Delsarte–Yudin bounds for 79 particles on the sphere S² with the Gaussian core exp(−10r²)

N = 79 classical particles lie on the unit sphere in ℝ³, and r is the chord between two. The energy E sums exp(−10r²) over all 3081 pairs, and E₀ is its minimum.

Bounds are rounded outwards (lower ones down, upper ones up). Gaps come from the printed bounds, and shares of the gap are rounded so that they add up.

With t = x·y = 1 − r²/2, a pair has f(t) = exp(20t − 20). The zonal polynomials of S² are P₁ = t, P₂ = (3t² − 1)/2, P₃ = (5t³ − 3t)/2, P₄ = (35t⁴ − 30t² + 3)/8, P₅ = (63t⁵ − 70t³ + 15t)/8, P₆ = (231t⁶ − 315t⁴ + 105t² − 5)/16, P₇ = (429t⁷ − 693t⁵ + 315t³ − 35t)/16, … By the addition theorem, each structure factor S_k = 1 + (2/79) Σ_pairs P_k(t) is a sum of squares. For h = Σ c_k P_k,
E = 3120.5 c₀ − 39.5 h(1) + Σ_pairs (f − h) + 39.5 Σ_(k≥1) c_k S_k,
so E₀ ≥ 3120.5 c₀ − 39.5 h(1) if h ≤ f and c₁, c₂, … ≥ 0.

Where should h touch f? The uniform moments are ⟨t^j⟩ = 0, 1/3, 0, 1/5, 0, 1/7, 0, 1/9, 0, … If S₁ to S_m vanished, a particle's 78 partners would have Σ t^j = 79⟨t^j⟩ − 1 = −1, 76/3, −1, 74/5, −1, 72/7, −1, 70/9, −1, … up to j = m. Rule m, the Gauss or Radau quadrature for these sums, puts w partners at each root t of a polynomial. As f's derivatives are nonnegative, its Hermite interpolant there is an h ≤ f. Each has c_k ≥ 0, and proves E₀ ≥ 39.5 Σ w f. The last column is the rule's own 1 + Σ w P_(m+1)(t), which no real configuration can make negative. The table skips some m, and its entries are calculated from the unrounded t and w.
m | polynomial | t (w) | f(t) | lower bound | S_(m+1)
1 | 78t + 1 | −0.013 (78) | 1.595×10⁻⁹ | 4×10⁻⁶ | −38
2 | (t + 1)(231t − 73) | −1 (19.49), 0.316 (58.51) | 4.2×10⁻¹⁸, 1.146×10⁻⁶ | 0.002 | −42
3 | 225t² + 6t − 73 | −0.583 (38.96), 0.556 (39.04) | 1.776×10⁻¹⁴, 0.0001403 | 0.2 | −29
4 | (t + 1)(365t² − 134t − 73) | −1 (8.65), −0.300 (39.92), 0.667 (29.42) | 4.2×10⁻¹⁸, 5.124×10⁻¹², 0.001281 | 1.4 | −30
7 | 2205t⁴ + 140t³ − 1830t² − 60t + 177 | −0.863 (13.51), −0.351 (25.33), 0.318 (25.36), 0.833 (13.8) | 6.5×10⁻¹⁷, 1.842×10⁻¹², 1.190×10⁻⁶, 0.03550 | 19.3 | −20
11 | 9933t⁶ + 1386t⁵ − 12915t⁴ − 1260t³ + 4095t² + 210t − 185 | −0.934 (6.59), −0.670 (13.87), −0.259 (18.01), 0.207 (18.05), 0.621 (14.07), 0.896 (7.41) | 1.6×10⁻¹⁷, 3.1×10⁻¹⁵, 1.168×10⁻¹¹, 1.287×10⁻⁷, 0.0005097, 0.1248 | 36.82 | −13
14 | degree 8 | −1 (1.16), −0.894 (6.87), …, 0.395 (13.44), 0.699 (10.33), 0.908 (6.05) | 4.2×10⁻¹⁸, 3.5×10⁻¹⁷, …, 5.521×10⁻⁶, 0.002415, 0.1585 | 38.881 | −5.6
15 | degree 8 | −0.966 (3.48), −0.822 (7.73), …, 0.415 (12.67), 0.705 (9.95), 0.909 (5.97) | 8.5×10⁻¹⁸, 1.5×10⁻¹⁶, …, 8.365×10⁻⁶, 0.002731, 0.1606 | 38.941 | 2.2
At m = 16, the rule has a root outside (−1, 1). Rule 15 has S₁₇ = 17, S₁₈ = −1.1, S₁₉ = −6.7, S₂₀ = 1.7, S₂₁ = −1.3.

For an explicit h of degree 7, round the nodes to −0.9, −0.9, −0.4, −0.4, 0.3, 0.3, 0.8, 0.8 (doubled where h is tangent). Calculated unrounded and shown to 4 decimals (or to one digit where that would give 0), f's divided differences are
order 0: 3×10⁻¹⁷, 3×10⁻¹⁷, 7×10⁻¹³, 7×10⁻¹³, 8×10⁻⁷, 8×10⁻⁷, 0.0183, 0.0183
order 1: 6×10⁻¹⁶, 1×10⁻¹², 1×10⁻¹¹, 1×10⁻⁶, 2×10⁻⁵, 0.0366, 0.3663
order 2: 3×10⁻¹², 2×10⁻¹¹, 2×10⁻⁶, 2×10⁻⁵, 0.0732, 0.6594
order 3: 4×10⁻¹¹, 1×10⁻⁶, 3×10⁻⁵, 0.061, 1.1723
order 4: 1×10⁻⁶, 2×10⁻⁵, 0.0508, 0.9261
order 5: 2×10⁻⁵, 0.0299, 0.7294
order 6: 0.0176, 0.4115
order 7: 0.2317
h = 3×10⁻¹⁷ + (6×10⁻¹⁶)(t + 0.9) + (3×10⁻¹²)(t + 0.9)² + (4×10⁻¹¹)(t + 0.9)²(t + 0.4) + (1×10⁻⁶)(t + 0.9)²(t + 0.4)² + (2×10⁻⁵)(t + 0.9)²(t + 0.4)²(t − 0.3) + 0.0176(t + 0.9)²(t + 0.4)²(t − 0.3)² + 0.2317(t + 0.9)²(t + 0.4)²(t − 0.3)²(t − 0.8)
= −0.002 + 0.0016t + 0.0376t² − 0.0035t³ − 0.2216t⁴ − 0.1178t⁵ + 0.2956t⁶ + 0.2317t⁷
= 0.0085 + 0.0263 P₁ + 0.0392 P₂ + 0.0446 P₃ + 0.0415 P₄ + 0.0326 P₅ + 0.0205 P₆ + 0.0086 P₇.
Here f − h = (t + 0.9)²(t + 0.4)²(t − 0.3)²(t − 0.8)² f⁽⁸⁾(ξ)/40320 ≥ 0, h(1) = 0.222 and E₀ ≥ 17.

Rule 15 violates S₁₈ ≥ 0. Linear programs go further, with h ≤ f proved in interval arithmetic.
degree | k > 15 held at S_k ≈ 0 | nearest shells t (w) with w ≥ 0.01, uncertified | lower bound | next S_k ≤ −0.002 (k ≤ 40) | seconds
18 | 18 | 0.416 (12.66), 0.705 (9.94), 0.909 (5.97) | 38.942 | S₁₉ = −7.7 | 0.1
19 | 18, 19 | 0.422 (12.33), 0.706 (9.86), 0.909 (5.95) | 38.949 | S₂₀ = −5.1 | 0.1
20 | 18, 19, 20 | 0.428 (11.89), 0.707 (9.77), 0.909 (5.94) | 38.954 | S₂₁ = −9.0 | 0.1
21 | 18, 19, 20, 21 | 0.449 (10.09), 0.709 (9.57), 0.909 (5.92) | 38.962 | S₂₂ = −7.8 | 0.1
40 | 18, 19, 20, 21, 22, 23, 24, 25, 26, 27, 30, 31, 35, 36, 37, 38, 39 | 0.656 (5.44), 0.739 (5.31), 0.91 (5.8) | 38.990 | – | 0.3

The best of 1000 numerical descents has, numerically, the point group Cs and 45 kinds of site, with t from −1 to 0.923. Its verified energy gives 38.990 ≤ E₀ ≤ 39.097. Random positions average 77.03, so the correlation energy (the amount that the upper bound saves) is 37.93. Relative to the correlation energy, the gap is 103% at degree 1, 103% at 2, 103% at 3, 99% at 4, 52% at 7, 6.0% at 11, 0.57% at 14, 0.41% at 15, 0.41% at 18, 0.39% at 19, 0.38% at 20, 0.36% at 21 and 0.28% at 40.

Of the remaining gap of 0.107, Σ (f − h) supplies 24.0% (all shares are uncertified, and from unrounded values). Here the trial's pairs are assigned to the relaxed optimum's nearest shell in t, for the first 7 of 17:
r | partners, relaxed | partners, trial | share of gap
0.425 | 5.80 | 5.87 | 21.4%
0.723 | 5.31 | 5.19 | 1.9%
0.830 | 5.44 | 5.8 | 0.4%
1.071 | 9.27 | 9.19 | 0.2%
1.195 | 4.77 | 4.81 | under 0.1%
1.329 | 1.84 | 2.84 | under 0.1%
1.386 | 9.39 | 7.52 | under 0.1%
The S_k supply 76.0%, with 35.3% from those that the next table leaves out. Forbidding P_k at degree 40 adds the last column to the relative gap. A 0 means zero within the solvers' tolerance.
k | c_k | relaxed S_k | trial S_k | share of gap | loss
1 | 0.0689 | 0 | 1.0×10⁻⁶ | under 0.1% | 103%
2 | 0.103 | 0 | 2.3×10⁻⁵ | 0.1% | 103%
12 | 0.00866 | 0 | 0.039 | 12.7% | 4.7%
13 | 0.00405 | 0 | 0.064 | 9.7% | 2.1%
14 | 0.00154 | 0 | 0.046 | 2.6% | 0.62%
15 | 0.000379 | 0 | 0.59 | 8.3% | 0.095%
16 | 0 | 7.9 | 9.4 | 0% | 0
17 | 0 | 6.1 | 1.5 | 0% | 0
18 | 0.000132 | 0 | 1.5 | 7.3% | 0.037%

No slack term can exceed the gap, so a ground state has S₁ ≤ 0.107/(39.5c₁) ≤ 0.040, or |Σx| ≤ 1.8.